Which excitation classes a density-matrix bound needs: GeF₂ with F1–Ge–F2 at 135°, (8e, 7o)

The model geometry is C2v, with these bond lengths in Å: each Ge–F 1.75. Angle: F1–Ge–F2 97°. From there the angle F1–Ge–F2 is set to 135°. H is the Coulomb Hamiltonian of 8 electrons in the 7 natural orbitals of a ¹A₁ CASSCF/cc-pVDZ solution, with 21 inner orbitals (11 a₁, 1 a₂, 3 b₁, 6 b₂) kept full. This finite model is defined by its integrals in double precision, and its lower bounds say nothing about the continuum.

Orbitals (C2v labels; main atomic weights; outer means beyond the valence shells):
1 (b₁): π(Ge–F); F 2p 91%, Ge 4p 9%
2 (a₂): nonbonding π; F 2p 99%
3 (b₂): σ(Ge–F); F 2p 87%, Ge 4p 9%
4 (a₁): mixed; F 2p 74%, Ge 4p 19%
5 (a₁): σ*(Ge–F); Ge 4p 51%, F 2p 13%, non-valence 26%
6 (b₁), 7 (b₂): partly outer F p

The determinant Φ with occupations |2222000⟩ lies at −2274.2466 hartree. E is H's lowest singlet eigenvalue, in millihartree (mEh) from there, and −E will be called the correlation energy. If operators are sorted by whether each index is filled or empty in Φ, which classes tighten the lower bound?

Energy bounds are rounded outwards (lower ones down, upper ones up). The gaps and percentages that follow come from the printed numbers.

⟨H⟩ is linear in the one- and two-electron density matrices (the moments), so its minimum under conditions that every state obeys is a lower bound, here certified in interval arithmetic. The minimizing moments are called the optimum. With annihilators a, occupations n = a†a and their total N, ⟨B†B⟩ ≥ 0 for any linear combination B of monomials aa (D), a†a† (Q) or a†a (G). For aaa (T1) or a†aa (T2), the three-electron terms cancel in ⟨B†B + BB†⟩ ≥ 0. The moments are spin-invariant, and obey the sum rules ⟨X(N − 8)⟩ = ⟨XS_z⟩ = 0 for X = 1 or a†a.

Full CI (136 ¹A₁ functions) gives a state Ψ with the leading weights |2222000⟩ 0.969, |2211101⟩ 0.0070, |2112110⟩ 0.0041, |1221110⟩ 0.0033, |2121011⟩ 0.0028, |2220200⟩ 0.0027 and occupations 1.991, 1.989, 1.978, 1.978, 0.026, 0.019, 0.018. Ψ proves E ≤ −74.8802 and is numerically exact, so a lower bound's gap to that is its own slack. DQG gives E ≥ −77.98 in 0.07 s, a gap of 3.0998 mEh, or 4.1% of the correlation energy.

Write o for an annihilator on the filled orbitals 1, 2, 3 and 4, and v for one on the empty 5, 6 and 7. The column Φ has ⟨B†B⟩, or ⟨B†B + BB†⟩, in Φ for a monomial B on distinct spin orbitals. Moments are uncertified. Barring one class of monomials from the B of DQG gives:
class | monomials | Φ | E ≥ without it | factor on the gap
oo (D) | C(8,2) = 28 | 1 | −78.45 | ×1.15
ov (D) | 8×6 = 48 | 0 | −78.05 | ×1.02
vv (D) | C(6,2) = 15 | 0 | −78.45 | ×1.15
o†o† (Q) | C(8,2) = 28 | 0 | −82.70 | ×2.52
o†v† (Q) | 8×6 = 48 | 0 | −81.54 | ×2.15
v†v† (Q) | C(6,2) = 15 | 1 | −82.34 | ×2.41
o†o (G) | 8×8 = 64 | 0 | −115.7 | ×13.2
o†v (G) | 8×6 = 48 | 0 | −222.8 | ×47.7
v†o (G) | 6×8 = 48 | 1 | −217.9 | ×46.1
v†v (G) | 6×6 = 36 | 0 | −121.1 | ×14.9

Without vv, the optimum violates D, for example on orbitals 4 [mixed], 5 [σ*(Ge–F)] and 6 [partly outer F p]. Take B₁ = a₄↓a₄↑, B₂ = a₅↓a₅↑ and B₃ = a₆↓a₆↑.
rounded mean of | Ψ | optimum
B₁†B₁ = n₄↑n₄↓ | 0.9824 | 0.9839
B₂†B₂ = n₅↑n₅↓ | 0.0054 | 0.0072
B₃†B₃ = n₆↑n₆↓ | 0.0029 | 0.0043
B₁†B₂ = a†₄↑a†₄↓a₅↓a₅↑ | −0.0517 | −0.0632
B₁†B₃ = a†₄↑a†₄↓a₆↓a₆↑ | −0.0041 | −0.0184
B₂†B₃ = a†₅↑a†₅↓a₆↓a₆↑ | 0.0008 | −0.0035
For B = B₁ + 10B₂ + 9B₃, the last column gives ⟨B†B⟩ = 0.9839 + 100×0.0072 + 81×0.0043 − 20×0.0632 − 18×0.0184 − 180×0.0035 = −0.1730, against 0.7935 in Ψ.

Without o†o†, the optimum violates Q, for example on orbitals 4 [mixed] and 5 [σ*(Ge–F)]. Take B₁ = a†₅↑a†₅↓ and B₂ = a†₄↑a†₄↓.
rounded mean of | Ψ | optimum
B₁†B₁ = (1−n₅↑)(1−n₅↓) = 1 − n₅↑ − n₅↓ + n₅↑n₅↓ | 0.980 | 0.977
B₂†B₂ = (1−n₄↑)(1−n₄↓) = 1 − n₄↑ − n₄↓ + n₄↑n₄↓ | 0.004 | 0.000
B₁†B₂ = a₅↓a₅↑a†₄↑a†₄↓ = a†₄↑a†₄↓a₅↓a₅↑ | −0.052 | −0.067
In the last column B₂ has a mean square of about zero, which by Cauchy–Schwarz leaves no room for such a cross term. For B = B₁ + 9B₂, ⟨B†B⟩ = 0.977 + 81×0.000 − 18×0.067 = −0.229, against 0.368 in Ψ.

Without o†v, the optimum violates G, for example on orbitals 2 [nonbonding π], 3 [σ(Ge–F)], 5 [σ*(Ge–F)] and 6 [partly outer F p]. Take B₁ = a†₆↑a₂↑, B₂ = a†₃↑a₅↑ and B₃ = a†₃↓a₅↓.
rounded mean of | Ψ | optimum
B₁†B₁ = n₂↑(1−n₆↑) = n₂↑ − n₂↑n₆↑ | 0.990 | 0.947
B₂†B₂ = (1−n₃↑)n₅↑ = n₅↑ − n₃↑n₅↑ | 0.006 | 0.016
B₃†B₃ = (1−n₃↓)n₅↓ = n₅↓ − n₃↓n₅↓ | 0.006 | 0.016
B₁†B₂ = a†₂↑a₆↑a†₃↑a₅↑ = −a†₂↑a†₃↑a₆↑a₅↑ | −0.028 | −0.136
B₁†B₃ = a†₂↑a₆↑a†₃↓a₅↓ = −a†₂↑a†₃↓a₆↑a₅↓ | −0.034 | −0.136
B₂†B₃ = a†₅↑a₃↑a†₃↓a₅↓ = −a†₃↓a†₅↑a₅↓a₃↑ | 0.002 | −0.004
For B = B₁ + 3B₂ + 3B₃, the last column gives ⟨B†B⟩ = 0.947 + 9×0.016 + 9×0.016 − 6×0.136 − 6×0.136 − 18×0.004 = −0.469, against 0.762 in Ψ.

Now add one three-index class to DQG. An eigenvalue is the least value of a condition's mean square over B with coefficients of norm 1, here at the DQG optimum (– if above −10⁻⁵).
class | monomials | Φ | eigenvalue | E ≥ | gap closed
ooo (T1) | C(8,3) = 56 | 1 | – | −77.98 | 0%
oov (T1) | C(8,2)×6 = 168 | 0 | −0.0012 | −77.07 | 29%
ovv (T1) | 8×C(6,2) = 120 | 0 | −0.0010 | −77.60 | 12%
vvv (T1) | C(6,3) = 20 | 1 | – | −77.98 | 0%
o†oo (T2) | 8×C(8,2) = 224 | 0 | – | −77.98 | 0%
o†ov (T2) | 8×8×6 = 384 | 0 | −0.0017 | −77.15 | 27%
o†vv (T2) | 8×C(6,2) = 120 | 1 | – | −77.98 | 0%
v†oo (T2) | 6×C(8,2) = 168 | 1 | – | −77.98 | 0%
v†ov (T2) | 6×8×6 = 288 | 0 | −0.0018 | −77.01 | 31%
v†vv (T2) | 6×C(6,2) = 90 | 0 | – | −77.98 | 0%

Within v†ov, the DQG optimum violates T2, for example on orbitals 3 [σ(Ge–F)], 4 [mixed], 5 [σ*(Ge–F)] and 6, 7 [partly outer F p]. Take B₁ = a†₆↑a₅↑a₃↑ and B₂ = a†₆↑a₇↑a₄↑ (braces are anticommutators).
rounded mean of | Ψ | DQG
{B₁†, B₁} = n₃↑n₅↑(1−n₆↑) + (1−n₃↑)(1−n₅↑)n₆↑ = n₆↑ + n₃↑n₅↑ − n₃↑n₆↑ − n₅↑n₆↑ | 0.0062 | 0.0090
{B₂†, B₂} = n₄↑(1−n₆↑)n₇↑ + (1−n₄↑)n₆↑(1−n₇↑) | 0.0048 | 0.0019
{B₁†, B₂} = [(1−n₆↑) + n₆↑]a†₃↑a†₅↑a₇↑a₄↑ = a†₃↑a†₅↑a₇↑a₄↑ | 0.0052 | 0.0054
In the last column the cross term's size exceeds the Cauchy–Schwarz limit √(0.0090×0.0019) = 0.0041. For B = B₁ − 2B₂, ⟨B†B + BB†⟩ = 0.0090 + 4×0.0019 − 4×0.0054 = −0.0050, against 0.0046 in Ψ. Alone, this 2×2 block gives E ≥ −77.80, closing 5.8% of the gap.

Two classes in the same B also bring their cross terms. The best six of the 21 pairs within T1 or T2:
pair | their separate shares | E ≥ | gap closed
o†ov with v†vv | 27% and 0% | −76.119 | 60%
o†oo with v†ov | 0% and 31% | −76.119 | 60%
o†ov with v†oo | 27% and 0% | −76.304 | 54%
o†ov with v†ov | 27% and 31% | −76.502 | 48%
ooo with ovv | 0% and 12% | −76.819 | 37%
oov with ovv | 29% and 12% | −76.861 | 36%

Across o†ov and v†vv, the DQG optimum violates T2, for example on orbitals 1 [π(Ge–F)], 2 [nonbonding π], 3 [σ(Ge–F)], 4 [mixed], 5 [σ*(Ge–F)] and 6, 7 [partly outer F p]. Take B₁ = a†₁↑a₇↑a₄↑, B₂ = a†₂↑a₇↑a₃↑ and B₃ = a†₆↑a₇↑a₅↑.
rounded mean of | Ψ | DQG
{B₁†, B₁} = (1−n₁↑)n₄↑n₇↑ + n₁↑(1−n₄↑)(1−n₇↑) = n₁↑ − n₁↑n₄↑ − n₁↑n₇↑ + n₄↑n₇↑ | 0.0062 | 0.0064
{B₂†, B₂} = (1−n₂↑)n₃↑n₇↑ + n₂↑(1−n₃↑)(1−n₇↑) | 0.0062 | 0.0059
{B₃†, B₃} = n₅↑(1−n₆↑)n₇↑ + (1−n₅↑)n₆↑(1−n₇↑) | 0.0067 | 0.0050
{B₁†, B₂} = −[n₇↑ + (1−n₇↑)]a†₂↑a†₄↑a₃↑a₁↑ = −a†₂↑a†₄↑a₃↑a₁↑ | 0.0005 | 0.0005
{B₁†, B₃} = [n₇↑ + (1−n₇↑)]a†₄↑a†₆↑a₅↑a₁↑ = a†₄↑a†₆↑a₅↑a₁↑ | 0.0039 | 0.0043
{B₂†, B₃} = [n₇↑ + (1−n₇↑)]a†₃↑a†₆↑a₅↑a₂↑ = a†₃↑a†₆↑a₅↑a₂↑ | −0.0043 | −0.0048
For B = B₁ − B₂ − 2B₃, the last column gives ⟨B†B + BB†⟩ = 0.0064 + 0.0059 + 4×0.0050 − 2×0.0005 − 4×0.0043 − 4×0.0048 = −0.0051, against 0.0054 in Ψ. Alone, this 3×3 block gives E ≥ −77.87, closing 3.5% of the gap.

Across o†oo and v†ov, the DQG optimum violates T2, for example on orbitals 2 [nonbonding π], 3 [σ(Ge–F)], 4 [mixed] and 6, 7 [partly outer F p]. Take B₁ = a†₂↑a₄↑a₃↑ and B₂ = a†₆↑a₇↑a₃↑.
rounded mean of | Ψ | DQG
{B₁†, B₁} = (1−n₂↑)n₃↑n₄↑ + n₂↑(1−n₃↑)(1−n₄↑) = n₂↑ − n₂↑n₃↑ − n₂↑n₄↑ + n₃↑n₄↑ | 0.0038 | 0.0048
{B₂†, B₂} = n₃↑(1−n₆↑)n₇↑ + (1−n₃↑)n₆↑(1−n₇↑) | 0.0051 | 0.0020
{B₁†, B₂} = [n₃↑ + (1−n₃↑)]a†₄↑a†₆↑a₇↑a₂↑ = a†₄↑a†₆↑a₇↑a₂↑ | 0.0037 | 0.0038
In the last column the cross term's size exceeds the Cauchy–Schwarz limit √(0.0048×0.0020) = 0.0031. For B = B₁ − B₂, ⟨B†B + BB†⟩ = 0.0048 + 0.0020 − 2×0.0038 = −0.0008, against 0.0015 in Ψ. Alone, this 2×2 block gives E ≥ −77.95, closing 1.0% of the gap.

From the best pair, classes are added according to the eigenvalue that they expose at the last optimum.
added | eigenvalue | spin-adapted operators | E ≥ | gap over −E | DQG gap closed | seconds
o†ov, v†vv | −0.0020 | 180 | −76.119 | 1.7% | 60% | 0.1
v†oo | −0.0014 | 246 | −75.817 | 1.3% | 70% | 0.1
v†ov | −0.00043 | 354 | −75.554 | 0.90% | 78% | 0.3
o†oo | −0.00016 | 442 | −75.096 | 0.29% | 93% | 0.5
o†vv | −0.00009 | 490 | −74.9600 | 0.11% | 97% | 0.5
ooo, oov, ovv, vvv | not calculated | 637 | −74.9595 | 0.11% | 97% | 0.6

With 28% of the operators, o†ov and v†vv bring 62% of what all of T1 and T2 bring.